Bazley's projection for a perturbed Coulomb problem in two dimensions

(a) A particle in two dimensions has H = −∇² + V with V = V₀ + P, V₀ = −3/r and P = 1/(2r(r + 4)) (ħ²/2m = 1). E₀ is its lowest energy. Bound E₀ from below using only matrix elements of 1/P.
(b) As in (a), with P = 4/(r(r + 4)).
(c) As in (a), with P = 12/(r(r + 4)).

Bounds are rounded outwards (lower ones down, upper ones up). Gaps and percentages come from the rounded numbers as printed.

(a) The ground state has no node, so work among radial states. Here ∇²ψ = ψ″ + ψ′/r, with weight r.

With V₀ alone the levels are eₙ = −9/(2n + 1)², so E₀ ≥ −9. As P > 0, Cauchy–Schwarz gives P ≥ Σ|φᵢ⟩(M⁻¹)ᵢⱼ⟨φⱼ| over the first few eigenfunctions, with Mᵢⱼ = (φᵢ, φⱼ/P). This leaves all other levels unmoved. Here 1/P = 2r² + 8r. In units of ‖φ₀‖², the weighted integral of rⁿe^(−kr) is 36(n + 1)!/k^(n + 2).

Start with φ₀ = e^(−3r):
  M₀₀ = ∫(8r + 2r²)e^(−6r) = 8/3 + 1/3 = 3
The lowest level moves to −9 + 1/3 = −26/3, which is under e₁ = −1 and so bounds E₀.

Add φ₁ = (1 − 2r)e^(−r), of energy −1 and squared norm 27:
  M₀₁ = ∫(8r − 14r² − 4r³)e^(−4r) = 9 − 189/16 − 27/8 = −99/16
  M₁₁ = ∫(8r − 30r² + 24r³ + 8r⁴)e^(−2r) = 72 − 405 + 648 + 540 = 855
On this span the operator is diag(e) + M⁻¹diag(‖φ‖²) = [[−622519/71871, 1584/23957], [176/71871, −23189/23957]]. Its characteristic equation 71871E² + 692086E + 602551 = 0 has no root below −8.67, which is under e₂ = −9/25 and so bounds E₀.

Upper bound. Take ψ = (4 + r)φ with φ = e^(−3r), where the prefactor cancels the denominator of P. Averaging over the normalized φ², ⟨rⁿ⁺¹⟩/⟨rⁿ⟩ = (n + 2)/6, so ⟨1/r⟩ = 6, ⟨r⟩ = 1/3 and ⟨r²⟩ = 1/6. Then
  norm = ⟨r² + 8r + 16⟩ = 1/6 + 8/3 + 16 = 113/6
  kinetic = ⟨9r² + 66r + 121⟩ = 3/2 + 22 + 121 = 289/2
  potential = ⟨−3r − 47/2 − 46/r⟩ = −1 − 47/2 − 276 = −601/2
and E₀ ≤ (289/2 − 601/2)/(113/6) = −936/113 < −8.283.

So −8.667 ≤ E₀ ≤ −8.283, a gap of 54% of the shift that P causes (0.706). Numerically (uncertified) E₀ ≈ −8.2945. On the same scale the lower bounds −9.000, −8.667 and −8.670 miss it by 100%, 53% and 53%, and the upper by 1.6%.

(b) With V₀ alone the levels are eₙ = −9/(2n + 1)², so E₀ ≥ −9. Here 1/P = r²/4 + r.

Start with φ₀ = e^(−3r):
  M₀₀ = ∫(r + r²/4)e^(−6r) = 1/3 + 1/24 = 3/8
The lowest level moves to −9 + 8/3 = −19/3, which is under e₁ = −1 and so bounds E₀.

Add φ₁ = (1 − 2r)e^(−r), of energy −1 and squared norm 27:
  M₀₁ = ∫(r − 7r²/4 − r³/2)e^(−4r) = 9/8 − 189/128 − 27/64 = −99/128
  M₁₁ = ∫(r − 15r²/4 + 3r³ + r⁴)e^(−2r) = 9 − 405/8 + 81 + 135/2 = 855/8
On this span the operator is diag(e) + M⁻¹diag(‖φ‖²) = [[−452279/71871, 12672/23957], [1408/71871, −17813/23957]]. Its characteristic equation 71871E² + 505718E + 335543 = 0 has no root below −6.3, which is under e₂ = −9/25 and so bounds E₀.

Upper bound. Take ψ = (4 + 5r + r²)φ with φ = e^(−3r), where the prefactor cancels the denominator of P. Averaging over the normalized φ², ⟨rⁿ⁺¹⟩/⟨rⁿ⟩ = (n + 2)/6, so ⟨1/r⟩ = 6, ⟨r⟩ = 1/3, ⟨r²⟩ = 1/6, ⟨r³⟩ = 1/9 and ⟨r⁴⟩ = 5/54. Then
  norm = ⟨r⁴ + 10r³ + 33r² + 40r + 16⟩ = 5/54 + 10/9 + 11/2 + 40/3 + 16 = 973/27
  kinetic = ⟨9r⁴ + 78r³ + 211r² + 182r + 49⟩ = 5/6 + 26/3 + 211/6 + 182/3 + 49 = 463/3
  potential = ⟨−3r³ − 26r² − 75r − 84 − 32/r⟩ = −1/3 − 13/3 − 25 − 84 − 192 = −917/3
and E₀ ≤ (463/3 − 917/3)/(973/27) = −4086/973 < −4.199.

So −6.300 ≤ E₀ ≤ −4.199, a gap of 44% of the shift that P causes (4.78). Numerically (uncertified) E₀ ≈ −4.2235. On the same scale the lower bounds −9.000, −6.334 and −6.300 miss it by 100%, 44% and 43%, and the upper by 0.51%.

(c) With V₀ alone the levels are eₙ = −9/(2n + 1)², so E₀ ≥ −9. Here 1/P = r²/12 + r/3.

Start with φ₀ = e^(−3r):
  M₀₀ = ∫(r/3 + r²/12)e^(−6r) = 1/9 + 1/72 = 1/8
The lowest level moves to −9 + 8 = −1, but e₁ = −1 stays put and caps the bound.

Add φ₁ = (1 − 2r)e^(−r), of energy −1 and squared norm 27:
  M₀₁ = ∫(r/3 − 7r²/12 − r³/6)e^(−4r) = 3/8 − 63/128 − 9/64 = −33/128
  M₁₁ = ∫(r/3 − 5r²/4 + r³ + r⁴/3)e^(−2r) = 3 − 135/8 + 27 + 45/2 = 285/8
On this span the operator is diag(e) + M⁻¹diag(‖φ‖²) = [[−21053/23957, 38016/23957], [1408/23957, −5525/23957]]. Its characteristic equation 23957E² + 26578E + 2621 = 0 has no root below −1, which is under e₂ = −9/25 and so bounds E₀.

Upper bound. Take ψ = (4 + 9r + 2r²)φ with φ = e^(−r), where the prefactor cancels the denominator of P. Averaging over the normalized φ², ⟨rⁿ⁺¹⟩/⟨rⁿ⟩ = (n + 2)/2, so ⟨r⟩ = 1, ⟨r²⟩ = 3/2, ⟨r³⟩ = 3 and ⟨r⁴⟩ = 15/2. Then
  norm = ⟨4r⁴ + 36r³ + 97r² + 72r + 16⟩ = 30 + 108 + 291/2 + 72 + 16 = 743/2
  kinetic = ⟨4r⁴ + 20r³ + 5r² − 50r + 25⟩ = 30 + 60 + 15/2 − 50 + 25 = 145/2
  potential = ⟨−12r³ − 60r² − 51r − 12⟩ = −36 − 90 − 51 − 12 = −189
and E₀ ≤ (145/2 − 189)/(743/2) = −233/743 < −0.31.

So −1.00 ≤ E₀ ≤ −0.31, a gap of 8.0% of the shift that P causes (8.63). Numerically (uncertified) E₀ ≈ −0.367. On the same scale the lower bounds −9.00, −1.00 and −1.00 miss it by 100%, 7.3% and 7.3%, and the upper by 0.66%.